Two-sided bounds on the three lowest M = 0⁺ levels of charges −1, −1, +4 with masses 1.5, 1, ∞ in a plane

Particles 1, 2 and 3 have charges −1, −1, +4 and masses 1.5, 1, ∞, and move in a continuous plane, with 1/r potentials. With ħ = 1,
H = p₁²/3 + p₂²/2 − 4/r₁ − 4/r₂ + 1/r₁₂,
where r₁ and r₂ are measured from particle 3.
The M = 0⁺ sector has angular momentum 0 and even parity under reflection. Its continuum starts at E∞ = −48, the 1s energy of the pair (1, 3). Enclose its lowest levels E₁ ≤ E₂ ≤ E₃, relative to the binding energies Bₖ = E∞ − Eₖ.

Bounds and the final ranges are rounded outwards (lower ends down, upper ends up). Gaps, shortfalls and percentages come from the printed numbers, unless stated otherwise.

Dropping the repulsion. Removing the positive term 1/r₁₂ lowers every level and leaves the hydrogenic energies −12/(n₁ − ½)² − 8/(n₂ − ½)², of which those with both particles above 1s lie in the continuum. So E₁ ≥ −80.000 (1s1s), E₂ ≥ −51.556 (1s2s), E₃ ≥ −49.280 (1s3s) and E₄ ≥ −48.654 (1s4s). Particle 1's orbital is named first. The radial functions begin 1s ∝ exp(−12r₁), 1s ∝ exp(−8r₂), 2s ∝ (1 − (16/3)r₂) exp(−(8/3)r₂), 3s ∝ (1 − 6.4r₂ + 5.12r₂²) exp(−1.6r₂) and 4s ∝ (1 − (48/7)r₂ + 7.84r₂² − 1.99r₂³) exp(−(8/7)r₂).

Bazley's projection. Part of the repulsion can be put back: summed over the lowest j of these states, Cauchy–Schwarz gives 1/r₁₂ ≥ Σ |m⟩(D⁻¹)ₘₙ⟨n| with Dₘₙ = ⟨m|r₁₂|n⟩. For 1s1s, 1s2s, 1s3s and 1s4s,
D ≈ [0.156, −0.0368, −0.0155, −0.00913; −0.0368, 0.879, −0.279, −0.120; −0.0155, −0.279, 2.38, −0.685; −0.00913, −0.120, −0.685, 4.63],
D⁻¹ ≈ [6.49, 0.304, 0.0876, 0.0337; 0.304, 1.21, 0.160, 0.0555; 0.0876, 0.160, 0.460, 0.0724; 0.0337, 0.0555, 0.0724, 0.228],
whose diagonal keeps 57%, 75%, 76% and 73% of their mean repulsions 11.3, 1.61, 0.603 and 0.313. Adding such a matrix, unrounded, to the j energies and diagonalizing gives the bounds below, for some of the j tried. States left out keep their energies, and are named in brackets where they set a bound.
j | up to | E₁ ≥ | E₂ ≥ | E₃ ≥ | E₄ ≥
1 | 1s1s | −73.578 | −51.556 (1s2s) | −49.280 (1s3s) | −48.654 (1s4s)
2 | 1s2s | −73.517 | −50.404 | −49.280 (1s3s) | −48.654 (1s4s)
3 | 1s3s | −73.504 | −50.371 | −48.829 | −48.654 (1s4s)
4 | 1s4s | −73.499 | −50.362 | −48.818 | −48.408
5 | 1s5s | −73.497 | −50.358 | −48.814 | −48.407
9 | 1s9s | −73.494 | −50.353 | −48.810 | −48.404

Temple and Lehmann. Take the bound on E₄ as ρ = −48.404. No level lies between E₃ and ρ, so (H − E₃)(H + 48.404) ≥ 0. Any ψ with ⟨H⟩ < −48.404 and variance σ² then gives E₃ ≥ ⟨H⟩ − σ²/(−48.404 − ⟨H⟩). Temple's bound uses the third Rayleigh–Ritz function, and Lehmann's the function that maximizes the right-hand side, among
ψ = P(Ω) exp(−12r₁ − 2r₂) + P(Ω − 1) exp(−14r₁ − 14r₂),
where each P(n) is a polynomial of degree n in r₁, r₂, r₁₂ (absent for n < 0). In a plane 1/r isn't square-integrable, so ‖Hψ‖ is finite only if the poles cancel. P is therefore restricted so that each term has the logarithmic slopes −12 in r₁, −8 in r₂ and 1.2 in r₁₂ at every contact where it doesn't vanish. The first that qualifies is, to three digits,
(1 − 6r₂ + 1.2r₁₂ − 7.2r₂r₁₂) exp(−12r₁ − 2r₂).
For φ = exp(−12r₁ − 2r₂), with θᵢ the angle at particle i,
Hφ/φ ≈ −50 − 3/r₂ + 1/r₁₂,
[H, r₁₂]φ/φ ≈ −5/(6r₁₂) + 8 cos θ₁ + 2 cos θ₂,
so a factor 1 + 1.2r₁₂ cancels φ's pole at r₁₂ = 0. The table gives the Ritz upper bound, that function's variance, the two lower bounds, and the gap from Lehmann to Ritz.
Ω | terms | Ritz | σ² | Temple | Lehmann | gap/B₃ | seconds
3 | 10 | −48.647 | 4.19 | −66 | −50.1 | 1.9 | 0.2
4 | 29 | −48.731 | 0.602 | −50.6 | −48.93 | 0.27 | 0.3
5 | 59 | −48.7439 | 0.0186 | −48.799 | −48.759 | 0.020 | 0.5
6 | 102 | −48.7453 | 0.00660 | −48.765 | −48.7491 | 0.0051 | 1
7 | 160 | −48.74555 | 0.00112 | −48.7489 | −48.7468 | 0.0017 | 2
8 | 235 | −48.74557 | 4.22e-4 | −48.7469 | −48.74626 | 9.3e-4 | 5
At Ω = 4, by the unrounded values, Lehmann gives up about 0.020 in ⟨H⟩ to cut σ² from 0.602 to 0.0642. Interval arithmetic certifies −48.74626 ≤ E₃ ≤ −48.74557, and the upper bound gives the scale B₃ ≈ 0.7456.

Uncertified moments of three trial functions for E₃:
function | Ritz, Ω = 4 | Lehmann, Ω = 4 | Ritz, Ω = 8
⟨r₁⟩ | 0.08341 | 0.08339 | 0.08337
⟨r₂⟩ | 2.824 | 2.593 | 3.059
⟨r₁₂⟩ | 2.826 | 2.595 | 3.060
⟨1/r₁₂⟩ | 0.4989 | 0.5430 | 0.4660

Level 2. The lower bound on E₃, rounded down, now serves as ρ = −48.75, with
ψ = P(Ω) exp(−12r₁ − 3.4r₂) + P(Ω − 1) exp(−14r₁ − 14r₂). Its first term has Hφ/φ ≈ −53.78 − 2.3/r₂ + 1/r₁₂.
Ω | terms | Ritz | σ² | Temple | Lehmann | gap/B₂ | seconds
2 | 2 | −49.73 | 19.3 | −70 | −61 | 5.3 | 0.09
3 | 10 | −50.09 | 1.179 | −50.97 | −50.79 | 0.33 | 0.2
4 | 29 | −50.117 | 0.0892 | −50.183 | −50.144 | 0.013 | 0.2
5 | 59 | −50.1195 | 0.0160 | −50.132 | −50.1259 | 0.0030 | 0.4
6 | 102 | −50.1197 | 0.00500 | −50.1234 | −50.1222 | 0.0012 | 0.8
7 | 160 | −50.1197 | 0.00226 | −50.1214 | −50.1209 | 5.7e-4 | 2
8 | 235 | −50.11971 | 0.00137 | −50.12072 | −50.12040 | 3.3e-4 | 5
So −50.12040 ≤ E₂ ≤ −50.11971, and the upper bound gives the scale B₂ ≈ 2.120.

What mattered for E₂. With the space at Ω = 6 restricted in one way at a time, the unrounded bounds lie this far from the unrounded Ritz value at Ω = 8, in units of B₂:
restriction | terms | Ritz above | Lehmann below
full space | 102 | 5.2e-6 | 0.0012
without exp(−14r₁ − 14r₂) | 64 | 1.1e-4 | 0.030
Lifting the cusp conditions, at the price of an infinite variance, takes the Ritz excess from 0.0011 to 2.2e-4 at Ω = 4 (55 terms), from 7.6e-5 to 1.4e-5 at Ω = 5 (91 terms) and from 5.2e-6 to 8.5e-7 at Ω = 6 (140 terms).

Level 1. The lower bound on E₂, rounded down, now serves as ρ = −50.2, with
ψ = P(Ω) exp(−12r₁ − 11r₂) + P(Ω − 1) exp(−17r₁ − 8r₂) + P(Ω − 1) exp(−34r₁ − 34r₂). Its first term has Hφ/φ ≈ −108.5 + 1.5/r₂ + 1/r₁₂.
Ω | terms | Ritz | σ² | Temple | Lehmann | gap/B₁ | seconds
2 | 2 | −69.04 | 69.0 | −72.8 | −71.7 | 0.12 | 0.03
3 | 12 | −69.532 | 1.24 | −69.597 | −69.583 | 0.0024 | 0.2
4 | 38 | −69.53805 | 0.139 | −69.5453 | −69.5414 | 1.6e-4 | 0.3
5 | 80 | −69.53830 | 0.0213 | −69.5395 | −69.53886 | 2.6e-5 | 0.6
6 | 141 | −69.53831 | 0.00416 | −69.53853 | −69.53845 | 6.5e-6 | 2
7 | 224 | −69.538310 | 0.00205 | −69.53842 | −69.538377 | 3.1e-6 | 4
So −69.538377 ≤ E₁ ≤ −69.538310, and the upper bound gives the scale B₁ ≈ 21.54.

Lehmann's bound on E₁ at Ω = 5, with other proved values of ρ, each rounded down, and its shortfall from the upper bound −69.538310:
level that ρ bounds, and how | ρ | E₁ ≥ | shortfall/B₁
E₂, no repulsion | −51.6 | −69.53891 | 2.8e-5
E₂, Bazley, j = 9 | −50.4 | −69.53886 | 2.6e-5
E₂, as above | −50.2 | −69.53886 | 2.6e-5

Bazley's slack. At j = 9, with an eigenvector of about 1.00 1s1s − 0.014 1s2s − 0.0038 1s3s − 0.0017 1s4s + …, the bound E₁ ≥ −73.494 falls short of the best upper bound by 0.18 B₁. By the unrounded bounds, adding the single state 2s2s recovers 0.0043% of the shortfall and 2p2p 0.074%. Adding 2s3s recovers under 0.001%. These gains needn't add, and these states together recover 0.10%.

What follows. Far out, particle 2 feels −3/r, so B = 4.5/ν² defines an effective quantum number ν. The last 3 columns show how far each lower bound falls short of the best upper one, divided by that level's scale.
k | Bₖ | ν | no repulsion | Bazley | Lehmann
1 | 21.538310 to 21.538377 | 0.457 to 0.458 | 0.49 | 0.18 | 3.1e-6
2 | 2.11971 to 2.12040 | 1.456 to 1.458 | 0.68 | 0.11 | 3.3e-4
3 | 0.74557 to 0.74626 | 2.455 to 2.457 | 0.72 | 0.086 | 9.3e-4